Completing the square for a quartic single well

(a) A particle on the line has H = −d²/dx² + V with V = 9x⁴ + x/2 (ħ²/2m = 1). E₀ is its lowest energy. Bound E₀ from below by factorizing H, and from above by a trial state.
(b) As in (a), with V = 9x⁴ + 9x.

Bounds are rounded outwards (lower ones down, upper ones up). Gaps, and the percentages by which bounds miss, come from the rounded numbers as printed.

(a) For real W(x), integrating ‖ψ′ + Wψ‖² by parts gives H = A†A + U, with A = d/dx + W and U = V + W′ − W². As A†A ≥ 0, E₀ ≥ inf U, and a number lies under U if the difference can be written with no negative term.

With W = ax, U = 9x⁴ − a²x² + x/2 + a, and inf U is largest near a = 2.00. For W = 2x,
  W′ = 2 and W² = 4x²
  U = 9x⁴ − 4x² + x/2 + 2
  U − 21/16 = 9x⁴ − 4x² + x/2 + 11/16 = (x + 1/2)²[9(x − 1/2)² + 1/2] ≥ 0
so E₀ ≥ 21/16 > 1.31.

Upper bound. The mean energy of any trial state is at least E₀. Take ψ = φ = e^(−3x²/2), so that ψ′/φ = −3x. Averaging over the normalized φ², x is Gaussian with mean 0 and variance 1/6, so ⟨x⟩ = 0, ⟨x²⟩ = 1/6 and ⟨x⁴⟩ = 1/12. Then
  kinetic = ⟨9x²⟩ = 3/2
  potential = ⟨9x⁴ + x/2⟩ = 3/4
and E₀ ≤ 3/2 + 3/4 = 9/4 = 2.25.

So 1.31 ≤ E₀ ≤ 2.25, a gap of 41% of the zero-point energy (2.29). Numerically (uncertified) E₀ ≈ 2.198. On the same scale the lower bound misses it by 39%, and the upper by 2.3%. In the numerical state, ⟨A†A⟩ makes up 19% of E₀ − 21/16 and ⟨U − 21/16⟩ the other 81%.

(b) With W = ax², U = (9 − a²)x⁴ + (2a + 9)x, and inf U is largest near a = −2.55. For W = −2x²,
  W′ = −4x and W² = 4x⁴
  U = 5x⁴ + 5x
  U + 19/8 = 5x⁴ + 5x + 19/8 = 5(x² − 2/5)² + 4(x + 5/8)² + 1/80 ≥ 0
so E₀ ≥ −19/8 > −2.38.

With W = bx² + a, U = (9 − b²)x⁴ − 2abx² + (2b + 9)x − a², and inf U is largest near a = 0.572 and b = −3.00. For W = 1/2 − 3x²,
  W′ = −6x and W² = 9x⁴ − 3x² + 1/4
  U = 3x² + 3x − 1/4
  U + 1 = 3x² + 3x + 3/4 = 3(x + 1/2)² ≥ 0
so E₀ ≥ −1.

With W = kx² + bx + a, U = (9 − k²)x⁴ − 2bkx³ − (2ak + b²)x² + (−2ab + 2k + 9)x + b − a², and inf U is largest near a = 1.36, b = 1.65 and k = −2.16. For W = −17x²/8 + 27x/16 + 11/8,
  W′ = 27/16 − 17x/4 and W² = 289x⁴/64 − 459x³/64 − 767x²/256 + 297x/64 + 121/64
  U = 287x⁴/64 + 459x³/64 + 767x²/256 + 7x/64 − 13/64
  U + 7/30 = (287/64)x²(x + 459/574)² + 33x²/9184 + (1/8)(x + 7/16)² + 193/30720 ≥ 0
so E₀ ≥ −7/30 > −0.24.

Upper bound. Take ψ = φ = e^(−9(x + 1/2)²/4), so that ψ′/φ = −9x/2 − 9/4. Averaging over the normalized φ², x is Gaussian with mean −1/2 and variance 1/9, so ⟨x⟩ = −1/2, ⟨x²⟩ = 13/36 and ⟨x⁴⟩ = 115/432. Then
  kinetic = ⟨81x²/4 + 81x/4 + 81/16⟩ = 117/16 − 81/8 + 81/16 = 9/4
  potential = ⟨9x⁴ + 9x⟩ = 115/48 − 9/2 = −101/48
and E₀ ≤ 9/4 − 101/48 = 7/48 < 0.15.

So −0.24 ≤ E₀ ≤ 0.15, a gap of 9.2% of the zero-point energy (4.25). Numerically (uncertified) E₀ ≈ 0.000. On the same scale the lower bounds −2.38, −1.00 and −0.24 miss it by 56%, 24% and 5.6%, and the upper by 3.5%. In the numerical state, and for the last W, ⟨A†A⟩ makes up 24% of E₀ + 7/30 and ⟨U + 7/30⟩ the other 76%.